Barta bounds for the even (0,0) level of charges 3 and 1 in a plane at R = 0.6

An electron in ℝ² has H = −½Δ − 3/r_A − 1/r_B in atomic units, with A and B fixed 0.6 apart. With ξ = (r_A+r_B)/0.6 and η = (r_B−r_A)/0.6, the even (0,0) state is f(ξ)g(η), where f has no node and g has no node. We enclose its energy E without any integral.

Bounds are rounded outwards (lower ones down, upper ones up). Gaps come from the printed bounds.

The atomic ψ = exp(−6r_A) has Hψ/ψ = −18 − 1/r_B, which has no floor. With both cusps, exp(−6r_A − 2r_B) has Hψ/ψ = −20 − 12cos θ, where AB subtends θ at the electron, so −32 ≤ E ≤ −8.

For E = −(50/9)p², 2r_Ar_B(H−E) acts on fg as the sum of
X = −(ξ²−1)∂² − ξ∂ + p²(ξ²−1) − 2.4ξ and Y = −(1−η²)∂² + η∂ + p²(1−η²) − 1.2η.
X's lowest eigenvalue α and Y's lowest β grow with p and cancel at this level, so α + β ≥ 0 at some p proves E ≥ −(50/9)p². By Barta's inequality they lie within the ranges of Xf/f and Yg/g for positive trial functions.

From below, take p = 1.897, t = (ξ−1)/(ξ+1) in [0,1), and f = (ξ+1)^(0.133) e^(−1.897ξ)h(t). Then Xf/f has the term (3.794×0.633 − 2.4)ξ ≥ 0.001602, and the rest is −0.5711 + 0.0488t − [t(1−t)²h″ + (0.5 − 9.322t + 1.234t²)h′]/h. Put h = exp(∫v dt) with v = −0.005. That makes the rest
−0.5686 + 0.0022t + 0.0062t² − (3×10⁻⁵)t³,
which runs from −0.5686 at t = 0 to −0.5602 at 1. Adding the ξ term's 0.001602, α ≥ −0.567.
Put g = exp(∫v dη) with v = 1.46 + 0.571η − 0.26η². Then Yg/g = 3.5986 − 1.2η − 3.5986η² − (1−η²)(2.7026 + 1.1473η − 0.4332η² − 0.2969η³ + 0.0676η⁴) + η(1.46 + 0.571η − 0.26η²)
= 0.8960 − 0.8873η + 0.1082η² + 1.1842η³ − 0.5008η⁴ − 0.2969η⁵ + 0.0676η⁶,
whose turning and end values are 0.5710 at η = −1, 1.1979 at −0.49, 0.5713 at 0.66, 0.5804 at 0.89 and 0.5710 at 1. So β ≥ 0.571, α + β ≥ 0.004, and E ≥ −(50/9)(1.897)² ≥ −20.00. Here and below, coefficients are shown rounded, but each step and value uses the exact ones.

From above, take p = 1.882, and f = (ξ+1)^(0.137) e^(−1.882ξ)h(t). Then Xf/f has the term (3.764×0.637 − 2.4)ξ ≤ −0.002332, and the rest is −0.5842 + 0.0497t − [t(1−t)²h″ + (0.5 − 9.254t + 1.226t²)h′]/h. Put h = exp(∫v dt) with v = −0.006. That makes the rest
−0.5812 − 0.0058t + 0.0074t² − (4×10⁻⁵)t³,
whose turning and end values are −0.5812 at t = 0, −0.5823 at 0.39 and −0.5796 at 1. Adding the ξ term's −0.002332, α ≤ −0.581.
Put g = exp(∫v dη) with v = 1.683 + 0.14η − 0.044η². Then Yg/g = 3.5419 − 1.2η − 3.5419η² − (1−η²)(2.9725 + 0.3832η − 0.1285η² − 0.0123η³ + 0.0019η⁴) + η(1.683 + 0.14η − 0.044η²)
= 0.5694 + 0.0998η − 0.3009η² + 0.3516η³ − 0.1304η⁴ − 0.0123η⁵ + 0.0019η⁶,
whose turning and end values are −0.2990 at η = −1, 0.5807 at 0.30, 0.5791 at 0.63, 0.5799 at 0.89 and 0.5790 at 1. So β ≤ 0.581, α + β ≤ 0, and E ≤ −(50/9)(1.882)² ≤ −19.677.

At p = 1.897, α's floor −0.567 becomes −0.570 without the coefficient −0.005. At p = 1.897, β's floor 0.571 becomes −0.89 without the coefficient 1.46, 0.00 without the coefficient 0.571 and 0.21 without the coefficient −0.26. Without (ξ+1)^(0.133), Xf/f would fall like −0.503ξ and give no bound.

Tuning p and the polynomials in the two exponents, of the listed degrees in t and η, gives these bounds on E. It starts from a fit to the finite-difference results below. The slack is how far the floors lie under α and β at the true p.
degrees | lower | upper | gap/(−E) | slack under α, β | time
0, 0 | −73.3 | −7.0 | 336% | 0.003, 2 | 3 ms
0, 1 | −32.1 | −19.0 | 66% | 0.003, 0.6 | 30 ms
1, 2 | −21.0 | −19.6 | 7.1% | 3×10⁻⁵, 0.1 | 50 ms
1, 3 | −19.95 | −19.71 | 1.2% | 3×10⁻⁵, 0.02 | 50 ms
2, 4 | −19.791 | −19.733 | 0.29% | <10⁻⁶, 0.004 | 60 ms
3, 6 | −19.7547 | −19.7508 | 0.020% | <10⁻⁶, 0.0002 | 90 ms
4, 8 | −19.7530 | −19.7517 | 0.0066% | <10⁻⁶, 6×10⁻⁵ | 0.1 s

Finite differences, uncertified, give E ≈ −19.7524 and α = −β ≈ −0.5799. At degree 3, the best Yg/g touches its floor at −1.00 (weight 0.03), 0.65 (weight 0.41) and 1.00 (weight 0.56), the weights being the Lagrange multipliers of the search for the highest floor. As a distribution these have ⟨η⟩ = 0.80 and ⟨η²⟩ = 0.76, against the true 0.84 and 0.76.